A one-dimensional cluster A₂B with contact forces

The real line holds two bosons A of mass 3 and one particle B of mass 5. H = Σpᵢ²/2mᵢ + Σgᵢⱼδ(xᵢ − xⱼ) over three pairs (ħ = 1), where g(AA) = −3 and g(AB) = −2. Is A₂B stable, and where is the bottom E of its spectrum?

Decimal bounds, including those on the margin of stability, are rounded outwards (lower ones down, upper ones up). Percentages come from the printed bounds.

A pair of reduced mass μ has the cusp exp(−κ|x|), with κ = −μg: κ(AA) = 3 × 3/2 = 9/2 and κ(AB) = 2 × 15/8 = 15/4. So A₂ is bound at −½ × 9/2 × 3 = −27/4 and AB is bound at −½ × 15/4 × 2 = −15/4.

Hall–Post: the internal kinetic energy is the sum of the pairs' relative ones with weights (mᵢ + mⱼ)/11, and each weight divides that pair's energy. That gives E ≥ −(27/4)/(6/11) − 2 × (15/4)/(8/11) = −363/16 = −22.6875.

Barta: E is at least the least Hψ/ψ of any positive ψ. The product ψ of the three cusps cancels every δ, and decays in each gap at the rate a = Σκ of the pairs spanning it. With vᵢ = −∂ᵢ ln ψ/mᵢ, the two orderings up to reflection have
ordering | a | v | Hψ/ψ = −Σ½mv² | probability
AAB | 33/4, 15/2 | −11/4, 1/4, 3/2 | −363/32 − 3/32 − 45/8 = −273/16 | 11/16
ABA | 33/4, 33/4 | −11/4, 0, 11/4 | −363/32 − 363/32 = −363/16 | 5/16
The least value, in ABA, proves E ≥ −363/16 = −22.6875. The probabilities go as 1/Πa, halved for ABA with no separate mirror image, and averaging gives E ≤ −2409/128 ≤ −18.8203.

The v need not be a gradient. Squaring ∂ᵢ + mᵢvᵢ proves E ≥ −max Σ½mv² whenever the separation speeds of two neighbours, before and after their exchange, add up to at least −2g: 6 for AA and 4 for AB. The optimum rounds to this, with v reversed and negated in mirror images.
ordering | v | Σ½mv²
AAB | −2.86, 0.14, 1.63 | 18.94105
ABA | −2.51, 0, 2.51 | 18.9003
In AAB, for instance, AA has 2 × 3 = 6 and AB has 1.49 + 2.51 = 4 with ABA. Hence E ≥ −18.94105.

For an upper bound, let the rate in a gap depend freely on the two groups that it separates: a = 8.1 for A–AB and 7.9 for B–A₂.
ordering | probability | v | Σ½mv² | contacts Σga
AAB | 0.6722 | −2.7, 1/15, 1.58 | 17.18 | −24.3 − 15.8 = −40.1
ABA | 0.3278 | −2.7, 0, 2.7 | 21.87 | −16.2 − 16.2 = −32.4
The unrounded entries give E ≤ −18.8567, and sums of 3, 8 and 24 such functions, with identical particles told apart and then symmetrized, give −18.8711, −18.8845 and −18.8863 (0.39 s).

Against E ≤ −18.8863, relative gaps are 20% for Hall–Post, 20% for Barta and 0.21% for the unrounded v, whose bound is −18.9268 (4 ms). Uncertified, the optimum's multipliers (and the trial state) give probability 0.649 (0.664) to AAB and 0.351 (0.336) to ABA, while ⟨δ⟩ is 5.57 (5.52) for AA and 5.29 (5.30) for AB.

Thresholds are −27/4 for B + A₂ and −15/4 for A + AB. So A₂B is stable, by at least 12.1363 and at most 12.1768, against B + A₂.